Lower bounds from smaller clusters, for charges (+3, +2, −2, −3) of masses (10, 10, 10, 1) in a plane

Four point charges move in a continuous plane, with H = Σ pᵢ²/2mᵢ + Σᵢ<ⱼ qᵢqⱼ/rᵢⱼ and ħ = 1. Particles 1 to 4 have charges +3, +2, −2, −3 and masses 10, 10, 10, 1. E is the bottom of the spectrum, at zero total momentum. Labels such as 13 name groups of particles. Bound E by splitting H.

Bounds are rounded outwards (lower ones down, upper ones up). Gaps, and percentages of them, come from the printed numbers.

If H is split into pieces, E is at least the sum of their ground energies. An attraction −g/r with kinetic energy νk²/2, where the momentum k is conjugate to the separation, has the ground energy −2g²/ν. An isolated pair has ν = 1/mᵢ + 1/mⱼ:
attracting pairs | g | ν | energy alone
13 | 6 | 0.2 | −360
14 | 9 | 1.1 | −147.3
23 | 4 | 0.2 | −160
24 | 6 | 1.1 | −65.45

Drop the repulsions (12, 34) and divide each particle's kinetic energy equally among its attractions. Rounded down, the pairs get ν₁₃ = ν₂₃ = 0.1; ν₁₄ = ν₂₄ = 0.55, so E ≥ −2[36/0.1 + 81/0.55 + 16/0.1 + 36/0.55] ≥ −1465.5. Better, particle 1 gives all to 13; 2 gives all to 23; 3 gives 0.8 to 13 and 0.2 to 23; 4 gives 0.6 to 14 and 0.4 to 24. Then ν₁₃ = 0.18; ν₁₄ = 0.6; ν₂₃ = 0.12; ν₂₄ = 0.4, and E ≥ −2[36/0.18 + 81/0.6 + 16/0.12 + 36/0.4] ≥ −1116.7.

At zero total momentum p₁ can be eliminated, and any combination Σcₙpₙ with cⱼ − cᵢ = 1 (and c₁ = 0) is conjugate to the separation of i and j. A semidefinite program picks
k₁₃ = 0.633p₂ + p₃ + 0.407p₄, ν₁₃ = 0.1886
k₁₄ = 0.125p₂ + 0.063p₃ + p₄, ν₁₄ = 0.718
k₂₃ = −0.781p₂ + 0.219p₃ − 0.238p₄, ν₂₃ = 0.1628
k₂₄ = −0.168p₂ − 0.033p₃ + 0.832p₄, ν₂₄ = 0.491
To three decimals, Σνk² is 0.2p₂² + 0.2p₃² + 1.098p₄² + 0.2p₂·p₃ + 0.2p₂·p₄ + 0.2p₃·p₄, and twice the kinetic energy is 0.2p₂² + 0.2p₃² + 1.1p₄² + 0.2p₂·p₃ + 0.2p₂·p₄ + 0.2p₃·p₄. Unrounded, the latter minus the former is positive semidefinite. So E ≥ −2[36/0.1886 + 81/0.718 + 16/0.1628 + 36/0.491] ≥ −950.6.

A triple can also keep part of a repulsion. Each takes a positive part of the kinetic form, which fixes its three ν (rounded here, with their shares of the isolated values; the rest of each is spent in triples that lack that pair). Its energy is at least inf (hφ)/φ for its Hamiltonian h and any φ > 0 (Barta). Here log φ is a polynomial of 255 terms in compactified distances, and Bernstein expansions verify the infimum. With optimized shares:
134: potential −3.06/r₁₃ − 6.21/r₁₄ + 5.82/r₃₄, with ν₁₃ = 0.1029 (51%), ν₁₄ = 0.4085 (37%), ν₃₄ = 0.2514 (23%). Its pair 14 alone would have −188.8, and the triple is above −191.74.
234: potential −0.12/r₂₃ − 0.36/r₂₄ + 0.18/r₃₄, with ν₂₃ = 0.009495 (4.7%), ν₂₄ = 0.042160 (3.8%), ν₃₄ = 0.013920 (1.3%). Its pair 24 alone would have −6.15, and the triple is above −6.32.
123: potential −2.94/r₁₃ − 3.88/r₂₃ + 4.44/r₁₂, with ν₁₃ = 0.09625 (48%), ν₂₃ = 0.16764 (84%), ν₁₂ = 0.07180 (36%). Its pair 13 alone would have −179.6, and the triple is above −182.81.
124: potential −2.79/r₁₄ − 5.64/r₂₄ + 1.56/r₁₂, with ν₁₄ = 0.6619 (60%), ν₂₄ = 0.8535 (78%), ν₁₂ = 0.0236 (12%). Its pair 24 alone would have −74.54, and the triple is above −107.29, by a smaller φ of 71 terms.
So E ≥ −191.74 − 6.32 − 182.81 − 107.29 ≥ −488.2.

From above, 200 correlated Gaussians give E ≤ −441.3, in ball arithmetic. Relative to that energy:
pieces | E ≥ | gap | seconds
pairs, equal shares | −1465.5 | 232% | –
pairs, tuned shares | −1116.7 | 153% | –
pairs, mixed momenta | −950.6 | 115% | 0.04
triples | −488.2 | 11% | 280
Thus −488.2 ≤ E ≤ −441.3, from the row for triples. Triples close 91% of the gap that pairs leave.

The rest is uncertified. The triples' own trial energies add up to −474.2, so up to about 30% of their gap comes from bounding them, and the rest from the splitting. With the repulsions dropped, the best triples would give about −918. In the Gaussian state the repulsion is 94.2 (12) and 100 (34), or 38% of the pairs' gap of 509.3. Each triple's mean in that state exceeds its bound. The last column is the loss, relative to |E|, of the best splitting without that triple and its copies.
triple | mean | excess, over all copies | loss without it
134 | −175.01 | 16.73 | 23%
234 | −4.27 | 2.05 | under 0.5%
123 | −173.13 | 9.68 | 30%
124 | −88.96 | 18.33 | 9.2%

The relaxations' optimal ⟨1/r⟩, beside the Gaussian state's:
pairs | coupling | pairs' optimum | triples' optimum | Gaussians
12 | +6 | dropped | 19 | 15.7
13 | −6 | 127 | 100 | 116
14 | −9 | 50.1 | 24 | 18.5
23 | −4 | 98.3 | 38 | 19.3
24 | −6 | 48.9 | 28 | 23.0
34 | +6 | dropped | 14 | 16.7